Solvable potentials from below for a linear-plus-cubic potential in five dimensions

(a) A particle in five dimensions has H = −∇² + V with V = 4r³ + r/4 (ħ²/2m = 1). E₀ < E₁ < … are its levels among radial states. Bound the first levels from below, each by its own solvable potential, and enclose the spacing E₁ − E₀.
(b) As in (a), with V = 4r³ + 9r.

Bounds are rounded outwards (lower ones down, upper ones up). Percentages and bounds on E₁ − E₀ come from the rounded numbers as printed.

(a) Here ∇²ψ = ψ″ + 4ψ′/r, with weight r⁴.

By the min–max principle, V ≥ V₀ + C everywhere puts each level at least C above the matching level of V₀. The best V₀ can differ for each n.

Level n = 0. The harmonic potential V₀ = 25r²/4 has levels eₙ = (5/2)(4n + 5). Since
  V − V₀ + 81/40 = 4r³ − 25r²/4 + r/4 + 81/40 = (r − 1)²(4r + 9/8) + (5/8)(r − 6/5)² ≥ 0
min–max gives E₀ ≥ 25/2 − 81/40 = 419/40.

Level n = 1. The harmonic potential V₀ = 64r²/9 has levels eₙ = (8/3)(4n + 5). Since
  V − V₀ + 25/8 = 4r³ − 64r²/9 + r/4 + 25/8 = 4r(r − 5/4)² + (26/9)(r − 27/26)² + 1/104 ≥ 0
min–max gives E₁ ≥ 24 − 25/8 = 167/8.

Level n = 2. The harmonic potential V₀ = 9r² has levels eₙ = 3(4n + 5). Since
  V − V₀ + 32/5 = 4r³ − 9r² + r/4 + 32/5 = 4r(r − 3/2)² + 3(r − 35/24)² + 19/960 ≥ 0
min–max gives E₂ ≥ 39 − 32/5 = 163/5.

Upper bounds. The eigenvalues of H on any two-dimensional subspace, its Ritz values, lie above E₀ and E₁ in turn. Take φ = r³ e^(−6r) and the orthogonal χ = (r − 11/12)φ. Matrix elements are taken as (g, Hh) = ∫(g′h′ + Vgh). Averaging over the normalized φ², ⟨rⁿ⁺¹⟩/⟨rⁿ⟩ = (n + 11)/12, so ⟨1/r²⟩ = 8/5, ⟨1/r⟩ = 6/5, ⟨r⟩ = 11/12, ⟨r²⟩ = 11/12, ⟨r³⟩ = 143/144, ⟨r⁴⟩ = 1001/864 and ⟨r⁵⟩ = 5005/3456. Then
  (φ, Hφ) = ⟨4r³ + r/4 + 36 − 36/r + 9/r²⟩ = 143/36 + 11/48 + 36 − 216/5 + 72/5 = 8209/720
  (φ, Hχ) = ⟨4r⁴ − 11r³/3 + r²/4 + 1717r/48 − 75 + 45/r − 33/(4r²)⟩ = 1001/216 − 1573/432 + 11/48 + 18887/576 − 75 + 54 − 66/5 = −541/2880
  (χ, Hχ) = ⟨4r⁵ − 22r⁴/3 + 65r³/18 + 853r²/24 − 65543r/576 + 493/4 − 209/(4r) + 121/(16r²)⟩ = 5005/864 − 11011/1296 + 9295/2592 + 9383/288 − 720973/6912 + 493/4 − 627/10 + 121/10 = 187157/103680
  ‖χ‖² = ⟨r² − 11r/6 + 121/144⟩ = 11/12 − 121/72 + 121/144 = 11/144
The Ritz values solve (E − 8209/720)(E − 187157/7920) = 292681/633600, so E₀ ≤ 17341/990 − √((5381/880)² + 292681/633600) < 11.37 and E₁ ≤ 17341/990 + √((5381/880)² + 292681/633600) < 23.67.

So 10.47 ≤ E₀ ≤ 11.37 and 20.87 ≤ E₁ ≤ 23.67, which gives 9.50 ≤ E₁ − E₀ ≤ 13.20. Numerically (not certified) the levels are 11.015, 22.496 and 35.001, so the lower bounds 10.47, 20.87 and 32.60 miss by 4.7%, 14% and 21% of the first spacing.

(b) Level n = 0. The harmonic potential V₀ = 3025r²/256 has levels eₙ = (55/16)(4n + 5). Since
  V − V₀ = 4r³ − 3025r²/256 + 9r = 4r(r − 3/2)² + 47r²/256 ≥ 0
min–max gives E₀ ≥ 275/16.

Level n = 1. The isotonic potential V₀ = 2809r²/256 − 3591/(160000r²) has levels eₙ = (53/16)(4n + 997/200). Since
  r²(V − V₀ − 19/10) = 4r⁵ − 2809r⁴/256 + 9r³ − 19r²/10 + 3591/160000 = (r − 1/5)²[4r(r − 6/5)² + (291/1280)(r − 2141/1455)² + 17717/931200] + 7r/8000 + 797/400000 ≥ 0
min–max gives E₁ ≥ 95241/3200 + 19/10 = 101321/3200.

Level n = 2. The harmonic potential V₀ = 49r²/4 has levels eₙ = (7/2)(4n + 5). Since
  V − V₀ + 5/8 = 4r³ − 49r²/4 + 9r + 5/8 = 4r(r − 31/20)² + (3/20)(r − 61/30)² + 29/6000 ≥ 0
min–max gives E₂ ≥ 91/2 − 5/8 = 359/8.

Upper bounds. Take φ = r³ e^(−6r) and the orthogonal χ = (r − 11/12)φ. Averaging over the normalized φ², ⟨rⁿ⁺¹⟩/⟨rⁿ⟩ = (n + 11)/12, so ⟨1/r²⟩ = 8/5, ⟨1/r⟩ = 6/5, ⟨r⟩ = 11/12, ⟨r²⟩ = 11/12, ⟨r³⟩ = 143/144, ⟨r⁴⟩ = 1001/864 and ⟨r⁵⟩ = 5005/3456. Then
  (φ, Hφ) = ⟨4r³ + 9r + 36 − 36/r + 9/r²⟩ = 143/36 + 33/4 + 36 − 216/5 + 72/5 = 874/45
  (φ, Hχ) = ⟨4r⁴ − 11r³/3 + 9r² + 111r/4 − 75 + 45/r − 33/(4r²)⟩ = 1001/216 − 1573/432 + 33/4 + 407/16 − 75 + 54 − 66/5 = 173/360
  (χ, Hχ) = ⟨4r⁵ − 22r⁴/3 + 445r³/36 + 39r²/2 − 1703r/16 + 493/4 − 209/(4r) + 121/(16r²)⟩ = 5005/864 − 11011/1296 + 63635/5184 + 143/8 − 18733/192 + 493/4 − 627/10 + 121/10 = 32779/12960
  ‖χ‖² = ⟨r² − 11r/6 + 121/144⟩ = 11/12 − 121/72 + 121/144 = 11/144
The Ritz values solve (E − 874/45)(E − 32779/990) = 29929/9900, so E₀ ≤ 52007/1980 − √((4517/660)² + 29929/9900) < 19.21 and E₁ ≤ 52007/1980 + √((4517/660)² + 29929/9900) < 33.33.

So 17.18 ≤ E₀ ≤ 19.21 and 31.66 ≤ E₁ ≤ 33.33, which gives 12.45 ≤ E₁ − E₀ ≤ 16.15. Numerically (not certified) the levels are 18.715, 32.047 and 46.013, so the lower bounds 17.18, 31.66 and 44.87 miss by 12%, 2.9% and 8.6% of the first spacing.